Relaxation of a shock in a biased exclusion process with up to 3 particles a site

A particle hops from a site with a to a neighbour with b at rate u(a)v(b) times 25/26 to the right and 1/26 to the left, where u(1…3) = 2, 1, 1 and v(0…2) = 1, 2, 2. Detailed balance makes minus the generator similar to a symmetric H = Σhᵢ on the infinite chain. Bound Δ, the infimum of its positive spectrum over finite changes to the empty chain, the full chain and the kink that is empty on the left and full on the right.

All bounds are rounded outwards (lower ones down, upper ones up). The percentage width comes from the printed bounds, as does the percentage after “at least”, which is rounded down.

By occupations, minus the generator has these nonzero blocks on one bond:
01 10 (and 1 more with this spectrum): [[1,−1], [−25,25]]/13, eigenvalues 0, 2
02 11 20: [[1,−1,0], [−100,104,−4], [0,−25,25]]/26, characteristic polynomial x(676x² − 3380x + 2529), eigenvalues 0, (65 − 4√106)/26, (65 + 4√106)/26
03 12 21 30: [[1,−1,0,0], [−100,102,−2,0], [0,−50,54,−4], [0,0,−25,25]]/26, characteristic polynomial x(676x³ − 4732x² + 9289x − 4858), eigenvalues 0, 0.838, 2.12, 4.04
13 22 31: [[1,−1,0], [−25,26,−1], [0,−25,25]]/13, eigenvalues 0, 21/13, 31/13
The largest eigenvalue of any block is at most 41/10. The slowest blocks on two bonds are
002 011 020 101 110 200: [[1,−1,0,0,0,0], [−100,106,−4,−2,0,0], [0,−25,26,0,−1,0], [0,−50,0,52,−2,0], [0,0,−100,−50,154,−4], [0,0,0,0,−25,25]]/26, eigenvalues 0, 0.894, 0.958, 1.91, 4.22, …
3 particles: eigenvalues 0, 0.836, 0.888, 0.996, 1.85, …
4 particles: eigenvalues 0, 0.907, 0.945, 0.983, 1.62, …
5 particles: eigenvalues 0, 0.894, 0.918, 0.964, 1.89, …
6 particles: eigenvalues 0, 0.844, 0.911, 1.76, 1.93, …
133 223 232 313 322 331: [[1,−1,0,0,0,0], [−25,27,−1,−1,0,0], [0,−25,26,0,−1,0], [0,−25,0,26,−1,0], [0,0,−25,−25,51,−1], [0,0,0,0,−25,25]]/13, characteristic polynomial x(x − 2)(169x² − 676x + 626)(169x² − 1014x + 1302), eigenvalues 0, (26 − 5√2)/13, (39 − √219)/13, 2, (26 + 5√2)/13, …

Upper bounds. A lone particle or hole has the band w(1 − (5/13)cos k), with w = 2, so Δ ≤ 16/13. A kink's sector has exactly one zero mode, so by min–max the second level of any truncation is at least Δ. The configurations …0033…, …001233…, …0010233…, …002133…, …0013233… give [[1,−1,0,0,0], [−100,106,−2,−2,−2], [0,−50,55,0,0], [0,−50,0,57,0], [0,−50,0,0,56]]/26, whose lowest level is about 0.000243 and whose second is at most 1.95. A droplet, a few particles in the empty chain or holes in the full one, has no zero mode, so its first level counts. It is taken up to translation, at k = 0. Keeping more and more configurations:
sector of | configurations kept | Δ ≤ | seconds, including any abandoned larger truncations
…0033… | 5, 22, 198 | 1.95, 0.8479, 0.842330 | 0.7
…00133… | 7, 27, 232 | 1.58, 0.963, 0.897 | 0.7
…00233… | 7, 27, 232 | 0.992, 0.914, 0.883 | 0.8
…00200… | 3, 5, 9, 15, 31 | 0.880, 0.880, 0.880, 0.880, 0.880 | 0.04
…00300… | 6, 15, 45, 120, 496 | 0.903, 0.903, 0.903, 0.903, 0.903 | 0.9
…003100… | 10, 31, 122, 441 | 1.02, 0.938, 0.938, 0.938 | 1
…33133… | 3, 5, 9, 15, 31 | 1.71, 1.71, 1.71, 1.71, 1.71 | 0.05
…33033… | 6, 15, 45, 120, 496 | 0.913, 0.913, 0.913, 0.913, 0.913 | 0.9
…330233… | 10, 31, 122, 441 | 0.946, 0.946, 0.946, 0.946 | 1

Lower bounds. Let εₘ be the least nonzero level of m consecutive terms with open ends. Terms more than 1 apart commute, so their products are ≥ 0, and ‖h‖ ≤ 4.1. Squaring the block and adding its translates, as Knabe did, then gives Δ ≥ (mεₘ − 4.1)/(m − 1). Gosset and Mozgunov's weights j(m + 1 − j) on the terms give (35/32)(ε₅ − 41/70) at m = 5. More flexibly, a semidefinite program makes Σᵢⱼhᵢhⱼ/(m − |i − j|) − γΣhᵢ/m + Y⊗1 − 1⊗Y ≥ 0 on the block, where Y acts on the excited states of m − 1 terms, within each class of strings that they connect. Over all translates Y cancels and only distant products are missing, so H² ≥ γH and Δ ≥ γ.
m | largest matrix | εₘ ≥ | particles in it | Knabe | Gosset–Mozgunov | unknowns in Y | γ | seconds
2 | 12 | 0.8363 | 3 | none | none | 14 | 0.790 | 0.05
3 | 44 | 0.8362 | 3 | none | none | 258 | 0.84211 | 0.2
4 | 155 | 0.8362 | 3 | none | 0.0192 | 3918 | 0.842249 | 18
5 | 580 | 0.8362 | 3 | 0.0202 | 0.273 | – | not run | 1

What mattered at m = 3. Each version of that inequality is limited by a worst block state (uncertified), whose products at distance 0, 1, … add up to about the best γ, in units of its energy. With Y = 0 it has 7, 32, 61% of its energy on successive terms, whereas Y forces equal shares.
version | % of its energy in the leading parts of h, by particles n on the bond | products by distance | γ
Y = 0 | n = 3: 73, n = 2: 26, n = 1: 1 | 0.907, −0.088, 0.0001 | 0.819
no products beyond distance 1 | n = 3: 96, n = 4: 2, n = 2: 1, the rest: 1 | 0.906, −0.070 | 0.8363
full | n = 3: 93, n = 2: 4, n = 4: 2, the rest: 1 | 0.875, −0.033, 0.0002 | 0.84211

So 0.842249 ≤ Δ ≤ 0.842330, a width of 0.0096% of the upper bound. The sector of …0033… therefore has a level at least 31% below the lone particle's and hole's bands.